Bose–Hubbard model on the two-leg ladder at fixed chemical potential: moment bootstrap

Each site of the infinite two-leg ladder holds any number of bosons, n = b†b. A site has 2 leg bonds and 1 rung bond.
H = −Σ_leg (b_i†b_j + h.c.) − 2 Σ_rung (b_i†b_j + h.c.) + 20 Σ n_i(n_i − 1) − 8 Σ n_i.
Bound e, the lowest energy per site over all particle numbers.

Bounds and proved ranges are rounded outwards (lower ends down, upper ends up). Gaps come from the rounded bounds.

For a first lower bound, dropping (b_i − b_j)†(b_i − b_j) ≥ 0 from every bond leaves 20n(n − 1) − 12n on each site. For n = 0, 1, 2, … this convex function starts 0, −12, 16, 84, so e ≥ −12.

Trial states give the upper bounds −8 from mean-field theory, which has n = 1; −8.2512 from a product of clusters of 4 sites; −8.1543, −8.2888, −8.3042 and −8.3043 from matrix-product states of bond dimension 2, 4, 8 and 12.

The bootstrap works with the moments of a large periodic lattice's ground state, which stays a ground state when averaged over the space group, complex conjugation and the global phase. Let 1 be a neighbour of site 0 across a leg bond and 2 be a neighbour across a rung bond, and average over the choices. Then
e = −8⟨n⟩ + 20⟨b†²b²⟩ − 2⟨b₀†b₁⟩ − 2⟨b₀†b₂⟩.
Minimizing this under constraints that the ground state obeys gives a lower bound. For any operators O, the matrix ⟨O†O′⟩ is positive (positivity), and ⟨[H, O]⟩ = 0 (stationarity). As no O can lower the energy, the matrix G(O, O′) = ½⟨O†[H, O′] + O′†[H, O]⟩ is positive too (stability). For example,
G(b, b) = 8⟨n⟩ − 40⟨b†²b²⟩ + 2⟨b₀†b₁⟩ + 2⟨b₀†b₂⟩
G(b†, b†) = −8 + 72⟨n⟩ + 40⟨b†²b²⟩ − 2⟨b₀†b₁⟩ − 2⟨b₀†b₂⟩
G(n, n) = 2⟨b₀†b₁⟩ + 2⟨b₀†b₂⟩
G(b², b²) = −24⟨b†²b²⟩ − 80⟨b†³b³⟩ + 4⟨b₀†²b₀b₁⟩ + 4⟨b₀†²b₀b₂⟩
G(b†b², b†b²) = −32⟨b†²b²⟩ − 112⟨b†³b³⟩ − 40⟨b†⁴b⁴⟩ + 4⟨b₀†²b₀b₁⟩ + 4⟨b₀†²b₀b₂⟩ + 2⟨b₀†³b₀²b₁⟩ + 2⟨b₀†³b₀²b₂⟩
G(b†², b†²) = 48 + 576⟨n⟩ + 504⟨b†²b²⟩ + 80⟨b†³b³⟩ − 8⟨b₀†b₁⟩ − 8⟨b₀†b₂⟩ − 4⟨b₀†²b₀b₁⟩ − 4⟨b₀†²b₀b₂⟩
G(b, b†b²) = −32⟨b†²b²⟩ − 40⟨b†³b³⟩ + 2⟨b₀†²b₀b₁⟩ + 2⟨b₀†²b₀b₂⟩

The first rung is positivity for the operators 1, b₀², b₀³, and b, b† and n on site 0 and its 3 neighbours. Later rungs add stationarity and stability, which grow with the moments in use, and these groups of operators with their adjoints (not counting any that the first rung has):
hops (6 operators): b_i†b_j, n_j on bonds at site 0
far (48 operators): b within seven steps
two-step (14 operators): b_i†b_k for two-step paths that contain site 0
cubics (32 operators): b_i, n_i b_i, n_i b_j, b_i†b_j² on the hops' bonds
pairs (13 operators): b_i², b_i b_j there
quartics (19 operators): b_i†²b_i², b_i†²b_i b_j, n_i n_j there
integers: ⟨O†(n₀ − m)(n₀ − m − 1)O′⟩ is positive, for m = 0…3 and O of degree 2 or less
Each dual certificate is checked in interval arithmetic. Its residual is controlled by a priori bounds ⟨b†ᵏbᵏ⟩ ≤ 1.3, 0.40, 0.082, 0.027, … for k = 1, 2, …, which follow from G(bᵏ, bᵏ) ≥ 0.

Each row keeps the earlier constraints. Where there was a choice, the first column shows the gap that each candidate would leave, and the best was taken. Gaps to −8.3043 are relative to the size of the best trial state's hopping energy, which is 0.618.
gap if added | added | moments | largest matrix | e ≥ | gap | seconds (other candidates excluded)
– | first rung | 11 | 5 | −12.0001 | 598% | 0.02
– | stationarity and stability | 17 | 5 | −12.0001 | 598% | 0.03
hops 150%, far 598%, two-step 400%, cubics 20%, pairs 598%, quartics 598%, integers 595%* | cubics | 75 | 20 | −8.4309 | 20% | 0.07
hops 20%, far 11%, two-step 20%, pairs 13%, quartics 20%, integers 11% | integers | 102 | 20 | −8.3705 | 11% | 0.1
hops 11%, far 2.3%, two-step 11%, pairs 11%, quartics 11% | far | 244 | 44 | −8.3185 | 2.3% | 0.4
hops 2.3%, two-step 2.3%, pairs 2.2%, quartics 2.3% | pairs | 272 | 44 | −8.3182 | 2.2% | 1
hops 2.2%, two-step 2.2%, quartics 2.1% | quartics | 305 | 44 | −8.3175 | 2.1% | 0.7
hops 1.9%, two-step 2.1% | hops | 863 | 44 | −8.3162 | 1.9% | 4
– | two-step | 895 | 44 | −8.3139 | 1.6% | 3
The last rung has 133 stationarity equations. Its gap is 41% without stability, 3.6% without cubics, 3.5% without far, 2.2% without quartics, 2.1% without hops, 1.9% without two-step, 1.8% without integers, 1.7% without stationarity and still 1.6% without pairs. An asterisk means that the solver stalled short of the optimum, and the entry is the best that was certified with those constraints or some of them.

Some optimal moments of the first and last rungs follow. They are uncertified, and quantities at an optimum use their unrounded values. Extremizing a moment on the last rung, with the energy held below the best trial state's, proves a range for it. A dash marks a first-rung moment that isn't in e.
moment | first rung | last rung | proved range
⟨n⟩ | 1.0000 | 0.9980 | 0.9939 to 1.0003
⟨b†²b²⟩ | 0.0000 | 0.0161 | 0.0148 to 0.0171
⟨b₀†b₁⟩ | 1.000 | 0.117 | 0.102 to 0.129
⟨b₀†b₂⟩ | 1.000 | 0.209 | 0.198 to 0.216
⟨n₀n₁⟩ | – | 0.993 | 0.983 to 0.999
⟨b†³b³⟩ | – | 0.00008 | 0.00001 to 0.00012
At the last optimum, G(b, b†b²)² ≤ G(b, b) G(b†b², b†b²) reads 0.195² ≤ 7.99 × 0.123. The bounds leave open whether the density is exactly 1. Maximizing e under the same constraints, with no trial state, gives e ≤ −8.2357. In all, −8.3139 ≤ e ≤ −8.3043. Fitted to the last rung's moments, the operator A ≈ b₀ + 30.2n₀b₀ − 1.29 Σ_leg b_j − 2.63 Σ_rung b_j − 0.17n₀ Σ_leg b_j − 0.5n₀ Σ_rung b_j + 1.15 Σ_leg n_j b_j − 6.21 Σ_rung n_j b_j has ⟨A†A⟩ = 0.050 before rounding, against 1.0 for its first term alone, so its square is a nearly tight constraint.

With stationarity, stability, cubics, integers and far added, at other chemical potentials:
coefficient of Σ n | e ≥ | trial state's e | ⟨n⟩
2 | −0.52 | −0.41 | 0.21 to 0.50
−18 | −18.318 | −18.304 | 0.9986 to 1.0026
−28 | −28.335 | −28.304 | 0.999 to 1.016